H₄³⁺ as a butterfly: a two-sided bound from Temple's inequality, with the next level bounded by Sturmians

An electron moves around these fixed nuclei, with positions (x, y, z) in bohr:
  1: charge 1 at (0, 0.35, −0.158)
  2: charge 1 at (0, −0.35, −0.158)
  3: charge 1 at (0.525, 0, 0.157)
  4: charge 1 at (−0.525, 0, 0.157)
E is the ground-state energy. In atomic units, without the constant repulsion between the nuclei, H = −∇²/2 + V, where V is the sum over the nuclei of −(charge)/(distance from the nucleus). Write Δ for ∇².
A variational calculation with many Gaussians gives E ≈ −4.2872 (computed). It guides the search, but the proof does not rely on it. The task is to bound E from both sides, without a basis set. Proved bounds are rounded outwards at each step, and the window comes from the printed bounds.

Let E₁ be the next level among states that are even in x and y, as the lowest one is. On these states (H − E)(H − E₁) ≥ 0, as no level lies between. For a trial state with mean ⟨H⟩ < E₁ and variance σ² = ⟨H²⟩ − ⟨H⟩², that gives
  ⟨H⟩ − σ²/(E₁ − ⟨H⟩) ≤ E ≤ ⟨H⟩ (Temple's inequality).
E₁ may be replaced by a proved lower bound that is still above ⟨H⟩, but not by a variational estimate, which is too high. So first bound E₁ from below.

Let T = (k² − ∇²)/2. By the Birman–Schwinger principle, H has as many levels below −k²/2 as −kT⁻¹V has eigenvalues above k. For one nucleus of charge Z, that operator's eigenvalues are Z/n, and its eigenfunctions are the Sturmians of shell n, which are hydrogen-like orbitals that all have the exponent k. Keep the shells n ≤ N on each nucleus, and raise its other eigenvalues to Z/(N + 1). In the inner product ⟨f|T|g⟩, that gives
  −kT⁻¹V ≤ C + F,
where the number C is the sum of Z/(N + 1) over the nuclei, and F is the sum of Z(1/n − 1/(N + 1)) times the projection on each shell that is kept. F has finite rank, so its eigenvalues are those of a small matrix of the Sturmians' overlaps. These are polynomials times exponentials, such as (1 + kR) exp(−kR) for two 1s Sturmians a distance R apart. If C plus F's second largest eigenvalue on these states is at most k, then E₁ ≥ −k²/2. Each step tries one more shell on each group of nuclei, up to N = 3, and keeps the best if it gains enough. Here are the smallest such k, rounded up, as shells are added, where N is listed for the groups of nuclei {1, 2} and {3, 4}:
  N | size of the matrix | C | k | F's two largest eigenvalues | −k²/2, rounded down
  1, 1 | 2 | 2.000 | 2.18 | 1.269, 0.173 | −2.4
  2, 1 | 5 | 1.667 | 2.04 | 1.636, 0.366 | −2.1
  1, 2 | 5 | 1.667 | 2 | 1.639, 0.330 | −2.0 (kept)
  2, 2 | 8 | 1.333 | 1.92 | 1.992, 0.584 | −1.9 (kept)
  1, 3 | 11 | 1.500 | 1.98 | 1.807, 0.474 | −2.0
One more step, not shown, raises the bound by less than 5% of its distance from the computed E, so it is not kept. At k = 1.92, the condition was verified in interval arithmetic, which proves E₁ ≥ −1.9.

Terms that are alike share a coefficient, and are written as sums:
  Σ is over all the nuclei
  Σ_A is over nuclei 1 and 2
  Σ_B is over nuclei 3 and 4
  Σ_K is over the pair (1, 2), 0.70 apart
  Σ_L is over the pairs (1, 3), (1, 4), (2, 3) and (2, 4), 0.71 apart
  Σ_T is over the triples (1, 2, 3) and (1, 2, 4)
Inside a sum, a, b and d are the electron's distances from the first, second and third nucleus. So |∇a| = 1 and Δa = 2/a, and c = ∇a·∇b is the cosine of the angle between the directions to the two nuclei. Also r² = x² + y² + z².

Now take ψ = P, with P a combination of Slater-like functions, so that Hψ = VP − ΔP/2. The variance is the mean square of Hψ/ψ − ⟨H⟩, the deviation of the local energy. The tables of regions show where that is large, but do not steer the search. Each round scans a fixed list of functions, with exponents and constants sized from the variational calculation, skipping any that are nearly combinations of those in use. Of the candidates that do not raise ⟨H⟩ too far, it keeps the one that gives the least σ². The others shown are sampled afterwards, favouring a low σ² or ⟨H⟩ but leaving out near-ties with the one kept. These rounds are only computed, and the last state is then treated rigorously.

Using the computed E, draw an exponent at random near 0.9√(−2E), and round it. Start with equal orbitals on all the nuclei, P = Σ(exp(−2.6a)).
Then ⟨H⟩ ≈ −4.22 and σ² ≈ 2.8. Temple's correction is about 2.8/2.3 ≈ 1.2.

Round 1. The variance comes from these regions:
  region | probability | share of σ² | mean deviation there
  within 0.3 of nucleus 1 or 2 | 13% | 36% | 0.7
  within 0.3 of nucleus 3 or 4 | 10% | 51% | 1.7
  in between | 70% | 13% | −0.4
  over 1 from every nucleus | 7% | under 0.5% | 0.09
Some of the candidates have these Laplacians:
  f = Σ_B(exp(−2.6a)/(0.5 + a)), Δf = Σ_B((−5.2/(a(0.5 + a)) + 6.76/(0.5 + a) − 2/(a(0.5 + a)²) + 5.2/(0.5 + a)² + 2/(0.5 + a)³) exp(−2.6a)).
  f = Σ_K(exp(−5a − 5b)), Δf = Σ_K((−10/a − 10/b + 50 + 50c) exp(−5a − 5b)).
  f = exp(−4√(1 + r²)), Δf = (16r²/(1 + r²) + 4r²/((1 + r²)√(1 + r²)) − 12/√(1 + r²)) exp(−4√(1 + r²)).
  f = exp(−2.6√(1 + r²)), Δf = (6.76r²/(1 + r²) + 2.6r²/((1 + r²)√(1 + r²)) − 7.8/√(1 + r²)) exp(−2.6√(1 + r²)).
With the coefficients that minimize σ² for each of the 90 candidates, the results include:
  function | its coefficient | ⟨H⟩ | σ²
  Σ_B(exp(−2.6a)/(0.5 + a)) | −0.17 | −4.239 | 1.76
  Σ_T(exp(−0.87a − 0.87b − 0.87d)) | 7.4 | −4.281 | 0.0686
  Σ_K(exp(−5a − 5b)) | −3.7 | −4.208 | 2.58
  exp(−4√(1 + r²)) | 84 | −4.281 | 0.0845
  exp(−2.6√(1 + r²)) | 16 | −4.221 | 0.344
Keep Σ_T(exp(−0.87a − 0.87b − 0.87d)). Rounded, P = Σ(exp(−2.6a)) + 7 Σ_T(exp(−0.87a − 0.87b − 0.87d)).
Then ⟨H⟩ ≈ −4.281 and σ² ≈ 0.069. Temple's correction is about 0.069/2.4 ≈ 0.029.

Round 2. The variance comes from these regions:
  region | probability | share of σ² | mean deviation there
  within 0.3 of nucleus 1 or 2 | 14% | 54% | 0.3
  within 0.3 of nucleus 3 or 4 | 9% | 6% | −0.17
  in between | 71% | 37% | −0.05
  over 1 from every nucleus | 6% | 3% | 0.16
Some of the candidates have these Laplacians:
  f = Σ_L(exp(−2.6a)/(2 + b)), Δf = Σ_L((−5.2/(a(2 + b)) + 6.76/(2 + b) − 2/(b(2 + b)²) + 5.2c/(2 + b)² + 2/(2 + b)³) exp(−2.6a)).
  f = Σ_L(exp(−2a − 2b)), Δf = Σ_L((−4/a − 4/b + 8 + 8c) exp(−2a − 2b)).
  f = Σ_L((a − b)² exp(−1.3a − 1.3b)), Δf = Σ_L((4(a − b)/a − 2.6(a − b)²/a − 4(a − b)/b − 2.6(a − b)²/b + 4(1 − c) + 3.38(1 + c)(a − b)²) exp(−1.3a − 1.3b)).
  f = Σ_K((a² − b²) exp(−4a) + (b² − a²) exp(−4b)), Δf = Σ_K((−24a + 8b²/a + 16a² − 16b² + 16bc) exp(−4a) + (8a²/b − 24b − 16a² + 16ac + 16b²) exp(−4b)).
With the coefficients that minimize σ² for each of the 89 candidates, the results include:
  function | its coefficient | ⟨H⟩ | σ²
  exp(−4√(1 + r²)) | 58 | −4.2860 | 0.0136
  Σ_L(exp(−2.6a)/(2 + b)) | −0.52 | −4.2824 | 0.0457
  Σ_L(exp(−2a − 2b)) | −0.41 | −4.2804 | 0.0631
  Σ_L((a − b)² exp(−1.3a − 1.3b)) | −0.75 | −4.2849 | 0.0240
  Σ_K((a² − b²) exp(−4a) + (b² − a²) exp(−4b)) | 0.17 | −4.2808 | 0.0649
Keep exp(−4√(1 + r²)). Rounded, P = Σ(exp(−2.6a)) + 3 Σ_T(exp(−0.87a − 0.87b − 0.87d)) + 58 exp(−4√(1 + r²)).
Then ⟨H⟩ ≈ −4.2859 and σ² ≈ 0.014. Temple's correction is about 0.014/2.4 ≈ 0.0058.

Round 3. The variance comes from these regions:
  region | probability | share of σ² | mean deviation there
  within 0.3 of nucleus 1 or 2 | 13% | 14% | 0.06
  within 0.3 of nucleus 3 or 4 | 9% | 32% | −0.15
  in between | 72% | 50% | 0.01
  over 1 from every nucleus | 6% | 4% | −0.08
Some of the candidates have these Laplacians:
  f = Σ_K(exp(−2a − 2b)), Δf = Σ_K((−4/a − 4/b + 8 + 8c) exp(−2a − 2b)).
  f = Σ_L(exp(−1.3a − 1.3b)), Δf = Σ_L((−2.6/a − 2.6/b + 3.38(1 + c)) exp(−1.3a − 1.3b)).
  f = Σ_A(a³ exp(−2.6a)), Δf = Σ_A((12a − 20.8a² + 6.76a³) exp(−2.6a)).
With the coefficients that minimize σ² for each of the 88 candidates, the results include:
  function | its coefficient | ⟨H⟩ | σ²
  Σ_K(exp(−2a − 2b)) | −0.95 | −4.2864 | 0.00718
  Σ_L(exp(−1.3a − 1.3b)) | 1.1 | −4.2869 | 0.00429
  Σ_A(a³ exp(−2.6a)) | 0.056 | −4.2862 | 0.0128
  Σ_K((a² − b²) exp(−4a) + (b² − a²) exp(−4b)) | no gain (meaning under about 1%)
Keep Σ_L(exp(−1.3a − 1.3b)). Rounded, P = Σ(exp(−2.6a)) + 3 Σ_T(exp(−0.87a − 0.87b − 0.87d)) + 56 exp(−4√(1 + r²)) + Σ_L(exp(−1.3a − 1.3b)).
Then ⟨H⟩ ≈ −4.2869 and σ² ≈ 0.0044. Temple's correction is about 0.0044/2.4 ≈ 0.0018.
One more round finds a smaller σ², but it is below the search's preset floor on σ², so that state is not kept, and the search stops.

For the last state kept, integration with interval arithmetic on boxes, with separate bounds at the nuclei and far away, gives −4.28702 ≤ ⟨H⟩ ≤ −4.28671 and σ² ≤ 0.00443. Temple's correction is at most 0.00443/2.38 ≤ 0.00187, which proves −4.28889 ≤ E ≤ −4.28671, a window of 0.0022.